LiBe⁶⁺ at a bond length of 0.6: bounding the electron's mean position along the axis from both sides by a moment bootstrap

An electron moves around two fixed nuclei on the z axis: A, of charge 4, at z = −0.3, and B, of charge 3, at z = 0.3. Its distances are a from A and b from B. E is the ground-state energy. In atomic units, without the constant Coulomb energy between A and B,
  H = −∇²/2 + V, with V = −4/a − 3/b.
Take it as known from a trial state that E ≤ −13.56812. The trial state's other means are not bounds, however. The task is to bound the electron's mean position along the axis in the exact state, without a basis set.

The configurations are |a − b| ≤ 0.6 ≤ a + b. Let c = (a² + b² − 0.36)/(2ab), the cosine of the angle between the directions to A and B. The lowest state is unique and has no nodes, so it is a function of a and b. With Δ = ∇²,
  |∇a|² = 1, |∇b|² = 1, ∇a·∇b = c, Δa = 2/a, Δb = 2/b.
The quantity to bound is the mean of O = 5a²/6 − 5b²/6. In the trial state, which comes from a large variational calculation, this mean is about −0.135 (computed).

Let ψ be the lowest state, ⟨X⟩ the mean of X with weight |ψ|², and g = ∇ ln ψ. For any function f, ⟨f(H − E)⟩ = 0, which after integrating by parts reads
  ⟨f|g|²/2 + f(V − E) − Δf/4⟩ = 0.
For any vector field Y, integrating by parts gives
  ⟨Y·g + div Y/2⟩ = 0,
where div(h∇v) = ∇h·∇v + hΔv. Here Y and ∇f must stay bounded near the charges, have no jumps, and grow at most like a power, so that no boundary term is left. The bootstrap keeps a few of these identities, forgets that they come from a wave function, and allows any probability distribution of the configuration and of g that satisfies them. The bound is the most extreme mean of any allowed distribution. An identity that this distribution already satisfies can't improve it alone. One that it violates may not either, if other distributions tie with it. To prove a bound, add the identities with multipliers, so that f and Y become sums. Completing the square in g gives
  ⟨f(V − E) − Δf/4 + div Y/2 − |Y|²/(2f)⟩ ≤ 0, provided that f ≥ 0.
As f ≥ 0, this stays true with E raised to −13.56812. Call the function in these brackets U. Then if O + U ≥ C everywhere, ⟨O⟩ ≥ C, and if O − U ≤ C everywhere, ⟨O⟩ ≤ C. “Proved” means that this was verified rigorously for all configurations by Bernstein subdivision. Proved bounds are rounded outwards. Limits are for ε → 0⁺, and a vanishing probability can still add to a mean that is large there. The distributions are rounded, so they meet even the kept identities only to within about 3% of their terms.

Each round scans a list of 27 simple identities (28 for the upper bound) for single additions, taking each f with its matching Y. It also looks for groups, by adding all the identities up to some degree and, if they gain, dropping the least useful in turn. It sets aside additions that gain too little, are numerically doubtful, or would bring more than 6 new identities or 14 in all. Of the rest it keeps the one with the largest estimate of ln(old gap/new gap)/(n + 1), even if another has a better bound. Here n is the number of identities added, and the gap is to the trial state's mean of O. Any other additions shown are picked afterwards, and only if their bounds are worse and don't nearly tie. The tests on the distributions also come afterwards, and play no part in the choice.

First the lower bound. Start with (1), (2) and (3):
  (1) f = 1: ⟨|g|²⟩/2 − 4⟨1/a⟩ − 3⟨1/b⟩ − E = 0.
  (2) Y = ∇a: ⟨∇a·g⟩ + ⟨1/a⟩ = 0.
  (3) Y = ∇b: ⟨∇b·g⟩ + ⟨1/b⟩ = 0.
No bound is found with these alone, so the search first adds (4) and (5):
  (4) f = b: ⟨b|g|²⟩/2 − ⟨1/b⟩/2 − 3 − 4⟨b/a⟩ − E⟨b⟩ = 0.
  (5) Y = b∇a: ⟨b∇a·g⟩ + ⟨b/a⟩ + ⟨c⟩/2 = 0.
With f = 0.005 + 0.195b and Y = (0.009 + 0.8b)∇a + 0.135∇b, ⟨O⟩ ≥ −0.36 is proved.
The allowed distribution with the smallest ⟨O⟩ is about this one (computed), which no wave function has:
  probability 0.76 at a = 0.235, b = 0.835 (on the axis, on the side of A), with g = −4.03∇a − 0.8∇b
  probability 0.22 at a = 0.581, b = 0.046 (on the side of B), with g = −3.28∇a − 9.66∇b
  probability 0.02 at a = 0.2, b = 0.8 (on the axis, on the side of A), with g = −4.03∇a − 0.84∇b

Round 1. Some of the candidate identities, tested on this distribution with E = −13.56812:
  (6) Y = a∇b: ⟨a∇b·g⟩ + ⟨a/b⟩ + ⟨c⟩/2 = 0.
    Here the left side is −1.96 + 3.00 + 0.35 ≈ 1.39.
  (7) Y = b∇b: ⟨b∇b·g⟩ + 3/2 = 0.
    Here the left side is −3.23 + 1.50 ≈ −1.73.
  (8) f = a: ⟨a|g|²⟩/2 − ⟨1/a⟩/2 − 4 − 3⟨a/b⟩ − E⟨a⟩ = 0.
    Here the left side is 7.24 − 1.86 − 4.00 − 8.99 + 4.21 ≈ −3.40.
  (9) Y = a∇a: ⟨a∇a·g⟩ + 3/2 = 0.
    Here the left side is −0.83 + 1.50 ≈ 0.67.
Adding identities to those kept so far would give (computed):
  (6): ⟨O⟩ ≥ −0.322
  (7): ⟨O⟩ ≥ −0.251
  (6), (8) and (9): ⟨O⟩ ≥ −0.265
Keep (7). With f = 0.017 + 0.2b and Y = (0.02 + 0.9b)∇a + (0.19 − 0.1b)∇b, ⟨O⟩ ≥ −0.254 is proved.
The allowed distribution with the smallest ⟨O⟩ is about this one (computed), which no wave function has:
  probability 0.875 at a = 0.237, b = 0.656 (on the side of A), with g = −4.12∇a − 0.84∇b
  probability 0.12 at a = 0.53, b = 0.1 (on the side of B), with g = −2.97∇a − 4.86∇b
  probability 0.005 at a = 0.5, b = 1.1 (on the axis, on the side of A), with g = −4.26∇a − 0.34∇b

Round 2. Some of the candidate identities, tested on this distribution with E = −13.56812:
  (8) as above.
    Here the left side is 2.58 − 1.96 − 4.00 − 2.86 + 3.71 ≈ −2.53.
  (9) as above.
    Here the left side is −0.92 + 1.50 ≈ 0.58.
  (6) as above.
    Here the left side is −0.719 + 0.954 + 0.141 ≈ 0.376.
  (10) f = b²: ⟨b²|g|²⟩/2 − 3/2 − 4⟨b²/a⟩ − 3⟨b⟩ − E⟨b²⟩ = 0.
    Here the left side is 3.93 − 1.50 − 6.41 − 1.77 + 5.21 ≈ −0.54.
  (11) Y = b²∇a: ⟨b²∇a·g⟩ + ⟨b²/a⟩ + ⟨bc⟩ = 0.
    Here the left side is −1.71 + 1.60 + 0.23 ≈ 0.12.
  (12) Y = b²∇b: ⟨b²∇b·g⟩ + 2⟨b⟩ = 0.
    Here the left side is −0.98 + 1.18 ≈ 0.20.
Adding identities to those kept so far would give (computed):
  (6), (8) and (9): ⟨O⟩ ≥ −0.231
  (6), (8), (9), (10), (11) and (12): ⟨O⟩ ≥ −0.165
  (9): ⟨O⟩ ≥ −0.234
Keep (6), (8), (9), (10), (11) and (12). Leaving one of them out would give, for example (computed):
  (6), (8), (9), (10) and (12) alone: ⟨O⟩ ≥ −0.170
  (6), (8), (9), (10) and (11) alone: ⟨O⟩ ≥ −0.173
With f = 0.25067 − 0.1666a + 0.039b + 0.22b² and Y = (0.694 − 0.7a + 0.7b + 0.6b²)∇a + (0.372 + 0.2a − 0.34b + 0.3b²)∇b, ⟨O⟩ ≥ −0.166 is proved.
The allowed distribution with the smallest ⟨O⟩ is about this one (computed), which no wave function has:
  probability 0.682 at a = 0.279, b = 0.566 (on the side of A), with g = −3.66∇a − 1.12∇b
  probability 0.13 at a = 0.54, b = 0.15 (on the side of B), with g = −2.53∇a − 2.54∇b
  probability 0.12 at a = 0.47, b = 1.07 (on the axis, on the side of A), with g = −3.86∇a − 0.96∇b
  probability 0.052 at a = 1.14, b = 0.54 (on the axis, on the side of B), with g = −3.08∇a − 3.45∇b
  probability 0.016 at a = 0.02, b = 0.62 (on the axis, on the side of A), with g = −3.78∇a − 0.79∇b

Round 3. Some of the candidate identities, tested on this distribution with E = −13.56812:
  (13) Y = a²∇a: ⟨a²∇a·g⟩ + 2⟨a⟩ = 0.
    Here the left side is −0.839 + 0.753 ≈ −0.086.
  (14) f = ab: ⟨ab|g|²⟩/2 − ⟨a/b⟩/2 − ⟨b/a⟩/2 − 3⟨a⟩ − 4⟨b⟩ − ⟨c⟩/2 − E⟨ab⟩ = 0.
    Here the left side is 2.28 − 0.48 − 1.11 − 1.13 − 2.29 − 0.12 + 2.86 ≈ 0.01.
  (15) Y = ab∇b: ⟨ab∇b·g⟩ + 3⟨a⟩/2 + ⟨bc⟩/2 = 0.
    Here the left side is −0.688 + 0.565 + 0.104 ≈ −0.019.
  (16) f = ab²: ⟨ab²|g|²⟩/2 − 3⟨a⟩/2 − ⟨b²/a⟩/2 − 3⟨ab⟩ − 4⟨b²⟩ − ⟨bc⟩ − E⟨ab²⟩ = 0.
    Here the left side is 1.60 − 0.56 − 0.70 − 0.63 − 1.52 − 0.21 + 1.96 ≈ −0.06.
  (17) Y = ab²∇a: ⟨ab²∇a·g⟩ + 3⟨b²⟩/2 + ⟨abc⟩ = 0.
    Here the left side is −0.659 + 0.570 + 0.103 ≈ 0.014.
  (18) Y = ab²∇b: ⟨ab²∇b·g⟩ + 2⟨ab⟩ + ⟨b²c⟩/2 = 0.
    Here the left side is −0.523 + 0.422 + 0.092 ≈ −0.009.
  (19) Y = a²∇b: ⟨a²∇b·g⟩ + ⟨a²/b⟩ + ⟨ac⟩ = 0.
    Here the left side is −0.721 + 0.496 + 0.119 ≈ −0.106.
Adding identities to those kept so far would give (computed):
  (13): ⟨O⟩ ≥ −0.1632
  (16), (17) and (18): ⟨O⟩ ≥ −0.1612
  (14) and (15): ⟨O⟩ ≥ −0.1590
  (19): ⟨O⟩ ≥ −0.1621
Keep (14) and (15). Leaving one of them out would give, for example (computed):
  (14) alone: no gain (meaning under about 1% of what is left to gain)
  (15) alone: ⟨O⟩ ≥ −0.1628
With f = 0.2827 − 0.14a + 0.0598b − 0.07ab + 0.22b² and Y = (0.916 − 0.84a + 0.5b + 0.8b²)∇a + (0.297 + 0.54a − 0.1b − 0.5ab + 0.2b²)∇b, ⟨O⟩ ≥ −0.16 is proved.

Now the upper bound. Start with (1), (2) and (3).
No bound is found with these alone, so the search first adds (6) and (8).
With f = 0.004 + 0.15a and Y = 0.14∇a + (0.5a − 0.001)∇b, ⟨O⟩ ≤ 0.17 is proved.
The allowed distribution with the largest ⟨O⟩ is about this one (computed), which no wave function has:
  probability 0.5 at a = 0.865, b = 0.265 (on the axis, on the side of B), with g = −1.05∇a − 3.23∇b
  probability 0.5 at a = 0.105, b = 0.573 (on the side of A), with g = −7.09∇a − 2.61∇b

Round 1. Some of the candidate identities, tested on this distribution with E = −13.56812:
  (4) as above.
    Here the left side is 8.5 − 1.4 − 3.0 − 11.5 + 5.7 ≈ −1.7.
  (5) as above.
    Here the left side is −2.47 + 2.88 + 0.21 ≈ 0.62.
  (7) as above.
    Here the left side is −0.97 + 1.50 ≈ 0.53.
  (9) as above.
    Here the left side is −2.20 + 1.50 ≈ −0.70.
Adding identities to those kept so far would give (computed):
  (4), (5) and (7): ⟨O⟩ ≤ 0.082
  (9): ⟨O⟩ ≤ 0.070
  (5): ⟨O⟩ ≤ 0.107
Keep (9). With f = 0.078 + 0.11a and Y = (0.47 − 0.4a)∇a + (0.02 + 0.7a)∇b, ⟨O⟩ ≤ 0.08 is proved.
The allowed distribution with the largest ⟨O⟩ is about this one (computed), which no wave function has:
  probability 0.52 at a = 0.18, b = 0.574 (on the side of A), with g = −4.07∇a − 1.49∇b
  probability 0.48 at a = 0.71, b = 0.27 (on the side of B), with g = −1.19∇a − 3.31∇b
  probability 0.023ε at a = 1/ε + 0.6, b = 1/ε (far away, on the axis, on the side of B), with g = 3.64∇a − 6.36∇b

Round 2. Some of the candidate identities, tested on this distribution with E = −13.56812:
  (10) as above.
    Here the left side tends to +∞.
  (11) as above.
    Here the left side tends to −∞.
  (12) as above.
    Here the left side tends to −∞.
  (20) f = a³: ⟨a³|g|²⟩/2 − 3⟨a⟩ − 3⟨a³/b⟩ − 4⟨a²⟩ − E⟨a³⟩ = 0.
    Here the left side tends to +∞.
  (21) Y = a³∇a: ⟨a³∇a·g⟩ + 5⟨a²⟩/2 = 0.
    Here the left side tends to −∞.
  (22) Y = a³∇b: ⟨a³∇b·g⟩ + ⟨a³/b⟩ + 3⟨a²c⟩/2 = 0.
    Here the left side tends to −∞.
  (5) as above.
    Here the left side is −1.68 + 1.84 + 0.14 ≈ 0.30.
Adding identities to those kept so far would give (computed):
  (10), (11) and (12): ⟨O⟩ ≤ 0.063
  (20), (21) and (22): ⟨O⟩ ≤ 0.000
  (5): ⟨O⟩ ≤ 0.056
Keep (20), (21) and (22). Leaving one of them out would give, for example (computed):
  (20) and (21) alone: ⟨O⟩ ≤ 0.048
  (20) and (22) alone: ⟨O⟩ ≤ 0.027
With f = 0.189 − 0.009a + 0.346a³ and Y = (0.777 − 0.6a + 0.8a³)∇a + (0.08 + 0.8a + a³)∇b, ⟨O⟩ ≤ 0.006 is proved.
The allowed distribution with the largest ⟨O⟩ is about this one (computed), which no wave function has:
  probability 0.591 at a = 0.58, b = 0.43 (on the side of B), with g = −2.33∇a − 2.94∇b
  probability 0.37 at a = 0.154, b = 0.578 (on the side of A), with g = −3.64∇a − 1.1∇b
  probability 0.039 at a = 0.84, b = 0.24 (on the axis, on the side of B), with g = −1.93∇a − 3.48∇b
  probability 0.57ε at a = 0.6 + ε, b = ε (at B), with g = −2.28∇a − 3∇b
  probability 0.015ε³ at a = 1/ε, b = 1/ε + 0.6 (far away, on the axis, on the side of A), with g = −2.31∇a − 2.89∇b

Round 3. Some of the candidate identities, tested on this distribution with E = −13.56812:
  (14) as above.
    Here the left side is 1.72 − 0.69 − 0.92 − 1.30 − 1.91 − 0.11 + 2.55 ≈ −0.66.
  (23) Y = ab∇a: ⟨ab∇a·g⟩ + 3⟨b⟩/2 + ⟨ac⟩/2 = 0.
    Here the left side is −0.646 + 0.716 + 0.071 ≈ 0.141.
  (15) as above.
    Here the left side is −0.622 + 0.649 + 0.044 ≈ 0.071.
  (5) as above.
    Here the left side is −1.66 + 1.84 + 0.11 ≈ 0.29.
  (7) as above.
    Here the left side is −1.21 + 1.50 ≈ 0.29.
Adding identities to those kept so far would give (computed):
  (14), (15) and (23): ⟨O⟩ ≤ −0.080
  (5): ⟨O⟩ ≤ −0.040
  (7): ⟨O⟩ ≤ −0.011
Keep (14), (15) and (23). Leaving one of them out would give, for example (computed):
  (14) and (15) alone: ⟨O⟩ ≤ −0.064
  (14) and (23) alone: ⟨O⟩ ≤ −0.046
With f = 0.2736 + 0.124a − 0.2ab + 0.26a³ and Y = (1.113 − 0.88a + 0.6ab + 0.7a³)∇a + (0.182 + 1.44a − 1.2ab + 0.5a³)∇b, ⟨O⟩ ≤ −0.077 is proved.
The allowed distribution with the largest ⟨O⟩ is about this one (computed), which no wave function has:
  probability 0.4 at a = 0.215, b = 0.518 (on the side of A), with g = −3.56∇a − 1.29∇b
  probability 0.38 at a = 0.566, b = 0.564 (on the side of B), with g = −2.85∇a − 2.15∇b
  probability 0.085 at a = 0.591, b = 0.115 (on the side of B), with g = −2.01∇a − 2.73∇b
  probability 0.084 at a = 0.095, b = 0.695 (on the axis, on the side of A), with g = −3.93∇a − 0.88∇b
  probability 0.026 at a = 0.89, b = 0.29 (on the axis, on the side of B), with g = −1.9∇a − 2.92∇b
  probability 0.025 at a = 1, b = 1.3 (on the side of A), with g = −4.31∇a − 1.41∇b

Round 4. Some of the candidate identities, tested on this distribution with E = −13.56812:
  (7) as above.
    Here the left side is −1.36 + 1.50 ≈ 0.14.
  (10) as above.
    Here the left side is 2.93 − 1.50 − 4.75 − 1.59 + 4.27 ≈ −0.64.
Adding identities to those kept so far would give (computed):
  (7): ⟨O⟩ ≤ −0.085
  (10): ⟨O⟩ ≤ −0.100
Keep (10). With f = 0.3567 + 0.099a − 0.257ab − 0.05b² + 0.288a³ and Y = (1.341 − 0.94a + 0.2ab + 0.7a³)∇a + (0.232 + 1.6a − 1.7ab + 0.8a³)∇b, ⟨O⟩ ≤ −0.098 is proved.

Together, −0.16 ≤ ⟨O⟩ ≤ −0.098.